The saturation field of the Kondo–Hubbard model on the tetragonal lattice

Spin-½ electrons move on an infinite three-dimensional lattice. Each site i also has a localized spin ½, labelled i′. The bond vectors, in the lattice basis, are of two types:
  α (in the layers): (1,0,0), (0,1,0), with t = 1
  β (between layers): (0,0,1), with t = 0.7
Each site has six bonds.

  H = −Σ_bonds t T_ij + Σ_sites [U d_i + J_K S_i·S_i′],

with T_ij = Σ_σ (c†_iσ c_jσ + h.c.), n_i = n_i↑ + n_i↓, d_i = n_i↑ n_i↓ and S_i the spin at i. Here U = 8 and J_K = 0.5. There is n = 1 electron per site. A field adds −ω times the total Sᶻ. What is the least ω = ω_c at which the state with all spins up is a ground state?

Bounds are rounded outwards (lower ones down, upper ones up), and Lanczos's values of Δ up. Percentages come from the printed bounds.

A lower bound on ω_c. The polarized state cannot hop, and is an eigenstate of H with energy 0.125 per site. If one flipped spin changes H by Δ, a dilute gas of them wins for ω < −Δ. Apply S⁻_i, summed over the cells R with phase exp(ik·R) at k = (π, π, π). Lanczos's recursion from this state has the diagonal elements −0.25, ≈7.7250, ≈7.7451, ≈7.7751, ≈7.7582 and squared couplings 19.9825, ≈29.153, ≈29.986, ≈28.486. Numbers marked ≈ are rounded from exact fractions, which the later steps use. Two vectors give Δ ≤ −2.2527, and further ones −2.8175, −3.0486 and −3.1536.
A larger basis has every configuration, up to translation, that H reaches in a few steps from a flip within one site. With 130 of them, the lowest Δ is about −0.500 at k = (0, 0, 0), −0.645 at (0, 0, π/2), −0.828 at (0, 0, π), −1.250 at (0, π, 0), −1.807 at (0, π, π), −2.359 at (π, π, 0) and −3.162 at (π, π, π). At k = (π, π, π) the proved bounds are:
steps | configurations | ω_c is at least
1 | 8 | 2.2691
2 | 26 | 2.8219
3 | 64 | 3.0538
4 | 130 | 3.1617
6 | 378 | 3.2450
8 | 834 | 3.2707
The flip can also fall apart. A hole at k = (π, π, π) changes H by at most −5.5250, and a distant down electron at k = (0, 0, 0) by at most 2.4750, so ω_c ≥ 3.05, which is no better.

An upper bound. Spread the terms of one cell of H − ωSᶻ − μ Σ n_i over equivalent places in a cluster operator h, or in several (I, II, …). The whole is then a positive sum of symmetric copies of these, so if all spins up is lowest in each, it is an exact ground state. The table has the least ω for which this was proved, with each type of term's total shared equally and with the shares optimized. In equal sharing, each of several clusters counts once for every symmetric copy that it has per cell. Sites are named by position, so 100 is the site at (1,0,0).
row | sites | bonds | equal weights | optimized | excess over 3.2707 | seconds
(a) | 000 010; 000 001 | 1α; 1β | 8.904 | 7.773 | 138% | <0.1
(b) | 000 001 010 | 1α 1β | 9.330 | 6.723 | 106% | 0.1
(c) | 000 001 010 011 | 2α 2β | 6.426 | 6.426 | 96% | 0.3
(d) | 000 001 010 100 | 2α 1β | 8.520 | 6.110 | 87% | 0.4

Row (a), with sites numbered from 1 as listed, has bonds α 12 in I and β 12 in II. At ω = 7.78 and μ = 1.75, take
  h on I = −2 T_12 + 0.332(S_1·S_1′ + S_2·S_2′)/2 + 5.926(d_1 + d_2)/2 − 1.263(n_1 + n_2)/2 − 5.743(Sᶻ_1 + Sᶻ_2)/2 − 5.172(Sᶻ_1′ + Sᶻ_2′)/2.
  h on II = −0.7 T_12 + 0.168(S_1·S_1′ + S_2·S_2′)/2 + 2.074(d_1 + d_2)/2 − 0.487(n_1 + n_2)/2 − 2.037(Sᶻ_1 + Sᶻ_2)/2 − 2.608(Sᶻ_1′ + Sᶻ_2′)/2.
All spins up has −6.6375 and −2.7675. With Sᶻ lower by ½, 1, 3/2, … the lowest levels exceed that by about 0.03, 0.003, 2.56, 2.59, 5.10, 5.17, 8.07, 10.92 on I; 0.03, 0.001, 1.00, 1.30, 2.33, 2.61, 3.66, 4.65 on II. So ω_c ≤ 7.78. The table's 7.773 has a separate certificate, not shown, with less rounded coefficients.

Row (b) has bonds α 13, β 12. At ω = 6.73 and μ = 4, take
  h = −2 T_13 − 0.7 T_12 + 0.161 S_1·S_1′ + 0.172 S_2·S_2′ + 0.167 S_3·S_3′ + 5.649 d_1 − 0.421 d_2 + 2.772 d_3 − 2.825 n_1 + 0.211 n_2 − 1.386 n_3 − 3.318 Sᶻ_1 − 0.845 Sᶻ_2 − 2.567 Sᶻ_3 − 2.172 Sᶻ_1′ − 2.307 Sᶻ_2′ − 2.251 Sᶻ_3′.
All spins up has −10.605. The levels exceed that by about 0.0007, 0.003, 0.39, 0.99, 2.54, 3.14, 4.81, 5.42, 7.12, 7.81, 11.79, 13.46. So ω_c ≤ 6.73. The table's 6.723 has a separate certificate.

Row (c) has bonds α 13 24, β 12 34. At ω = 6.43 and μ = 2.5, take
  h = −2(T_13 + T_24)/2 − 0.7(T_12 + T_34)/2 + 0.5(S_1·S_1′ + S_2·S_2′ + S_3·S_3′ + S_4·S_4′)/4 + 8(d_1 + d_2 + d_3 + d_4)/4 − 2.5(n_1 + n_2 + n_3 + n_4)/4 − 6.43(Sᶻ_1 + Sᶻ_2 + Sᶻ_3 + Sᶻ_4)/4 − 6.43(Sᶻ_1′ + Sᶻ_2′ + Sᶻ_3′ + Sᶻ_4′)/4.
All spins up has −8.805. The levels exceed that by about 0.05, 0.001, 0.37, 0.60, 1.89, 2.20, 3.50, 3.80, 5.11, 5.42, 6.72, 7.03, 8.41, 9.65, 11.30, 12.86. So ω_c ≤ 6.43. The table's 6.426 has a separate certificate.

Row (d) has bonds α 13 14, β 12. At ω = 6.11 and μ = 4.96, take
  h = −2(T_13 + T_14)/2 − 0.7 T_12 + 0.121 S_1·S_1′ + 0.127 S_2·S_2′ + 0.252(S_3·S_3′ + S_4·S_4′)/2 + 5.526 d_1 + 0.444 d_2 + 2.03(d_3 + d_4)/2 − 3.003 n_1 − 0.462 n_2 − 1.495(n_3 + n_4)/2 − 2.988 Sᶻ_1 − 0.793 Sᶻ_2 − 2.329(Sᶻ_3 + Sᶻ_4)/2 − 1.478 Sᶻ_1′ − 1.558 Sᶻ_2′ − 3.074(Sᶻ_3′ + Sᶻ_4′)/2.
All spins up has −10.945. The levels exceed that by about 0.02, 0.00005, 0.31, 0.76, 1.29, 1.68, 2.73, 3.12, 4.30, 4.72, 5.87, 6.31, 7.47, 7.93, 10.82, 12.22. So ω_c ≤ 6.11.

Row (d) is best, and equal weights reach only 6.426. Result: 3.2707 ≤ ω_c ≤ 6.11. So no larger complex can lie more than 2.8393 per flip below the best of the trial states. The upper bound comes from row (d), as worked above.